How a Zeeman field on N3 polarizes the rest of 2-aminothiazole

2-Aminothiazole, C₃H₄N₂S, has the SMILES Nc1nccs1, whose order numbers its heavy atoms. It is held planar, with these (y, z) in Å: N1 (0.10, 2.07), C2 (0.07, 0.70), N3 (−1.05, 0.02), C4 (−0.77, −1.33), C5 (0.55, −1.67), S6 (1.50, −0.25), H on N1 (−0.78, 2.56), H on N1 (0.96, 2.59). The other hydrogens lie on the outer bisectors, with C–H = 1.09 Å. Ĥ is the Coulomb Hamiltonian of 8 π electrons (44 more are frozen) in 6 orbitals: π₁² π₂² π₃² π₄² of Hartree–Fock (RHF) in cc-pVDZ, and the 2 virtual π combinations closest to the STO-3G space. Its rounded integrals define a finite-basis problem, not the continuum one. Energies are in Eh, with totals counted from E(RHF) = −622.361 Eh. The Fock levels are π₁ −0.580 (31% on C2), π₂ −0.462 (53% on N1), π₃ −0.381 (53% on S6), π₄ −0.297 (33% on C5), π₅ 0.242 (38% on C2) and π₆ 0.346 (37% on C4). Percentages are uncertified weights of orbitals on atoms and, below, of vectors in excitations i → a of the RHF determinant (only the largest are listed).

ψ is the lowest of 105 ¹A′ states (in Cs), with energy E₀. Let O_b be the π spin S_z on atom b, in Löwdin-orthogonalized projections of the valence STO-3G functions. Adding −εO_a to Ĥ, where a is N3, changes ⟨O_b⟩ by εR_b to first order. Bound R_b, first when b is C4. Bounds are rounded outwards. Widths are taken from the printed bounds; other table entries, intermediate steps and diagnostics use unrounded values.

As an exception, the self-response's ratio to the uncoupled one comes from the printed numbers. Its range is rounded outwards.

R_b = 2⟨f|K⁻¹|g⟩, where K = Ĥ − E₀, and f and g are O_aψ and O_bψ, both triplets. An untimed diagonalization, then verified, supplies ψ and the gap in K ⪰ Δ for each symmetry in which f has a part:
symmetry | states | lowest state | Δ | f consists of | ‖f‖ | ‖g‖ | ⟨f, g⟩
³A′ | 105 | 81% π₄ → π₅ | 0.200 | 38% π₃ → π₆ and 23% π₁ → π₆ | 0.3776 | 0.3993 | −0.0353

For any x and y, with residuals r = f − Kx and s = g − Ky, J = ⟨f, y⟩ + ⟨x, s⟩ is off by ⟨r|K⁻¹|s⟩. As ‖2K⁻¹ − 1/Δ‖ ≤ 1/Δ, R_b lies in 2J + (⟨r, s⟩ ± ‖r‖‖s‖)/Δ (Barnsley–Robinson). With x = y = 0 this is (−0.03527 ± 0.3776×0.3993)/0.200 ≈ [−0.94, 0.58]. Taking x = f/ω, with f's mean excitation energy ω = 0.321, and y likewise, gives −0.1418 + (−0.01477 ± 0.1284×0.1632)/0.200 ≈ [−0.33, −0.11]. Later rows make J stationary in larger spaces: the span of O_cψ over all atoms c, or excitations of the determinant. Widths are relative to the uncertified R_b = −0.214.
x and y | dimension | ms | 2J | centre shift | ± | R_b | relative width | R_a
x = y = 0 | 0 | 0.4 | 0 | −0.176 | 0.754 | [−0.94, 0.58] | 710% | [0.00, 1.43]
x ∝ f, y ∝ g | 1 | 0.4 | −0.142 | −0.074 | 0.105 | [−0.33, −0.11] | 103% | [0.88, 1.06]
span of all O_cψ | 5 | 1 | −0.181 | −0.044 | 0.066 | [−0.30, −0.15] | 70% | [0.93, 1.04]
singles | 8 | 0.5 | −0.19 | −0.078 | 0.348 | [−0.62, 0.08] | 327% | [0.82, 1.44]
up to doubles | 42 | 0.5 | −0.169 | −0.108 | 0.297 | [−0.58, 0.03] | 285% | [0.86, 1.38]
up to triples | 90 | 0.6 | −0.21381 | −0.00045 | 0.00108 | [−0.2154, −0.2131] | 1.1% | [0.9661, 0.9697]

The 5 vectors made from the correlated ψ give an interval 4.1 times narrower than the 42 excitations of the determinant.

For all atoms, beside the uncertified sum over uncoupled RHF orbitals:
b | bonds from N3 | ⟨f, g⟩ | uncoupled | x ∝ f, y ∝ g | span of all O_cψ | up to triples | first of all the trial spaces to fix the sign
N3 | 0 | 0.1426 | 0.302 | [0.88, 1.06] | [0.93, 1.04] | [0.9661, 0.9697] | x ∝ f, y ∝ g
C2 | 1 | −0.0954 | −0.178 | [−0.80, −0.60] | [−0.79, −0.66] | [−0.7168, −0.7118] | x ∝ f, y ∝ g
C4 | 1 | −0.0353 | −0.053 | [−0.33, −0.11] | [−0.30, −0.15] | [−0.2154, −0.2131] | x ∝ f, y ∝ g
N1 | 2 | −0.0129 | −0.039 | [−0.159, −0.102] | [−0.156, −0.128] | [−0.1417, −0.1391] | x ∝ f, y ∝ g
C5 | 2 | 0.0034 | −0.013 | [0.00, 0.20] | [0.04, 0.19] | [0.1070, 0.1110] | span of all O_cψ
S6 | 2 | −0.0024 | −0.018 | [−0.049, 0.023] | [−0.034, 0.018] | [−0.0089, −0.0068] | up to triples

Alternation of the sign with the number of bonds provably fails at N1 and S6. The uncoupled estimate has the wrong sign at C5. By the best bounds on R_a, the self-response is 3.19 to 3.22 times the uncoupled one.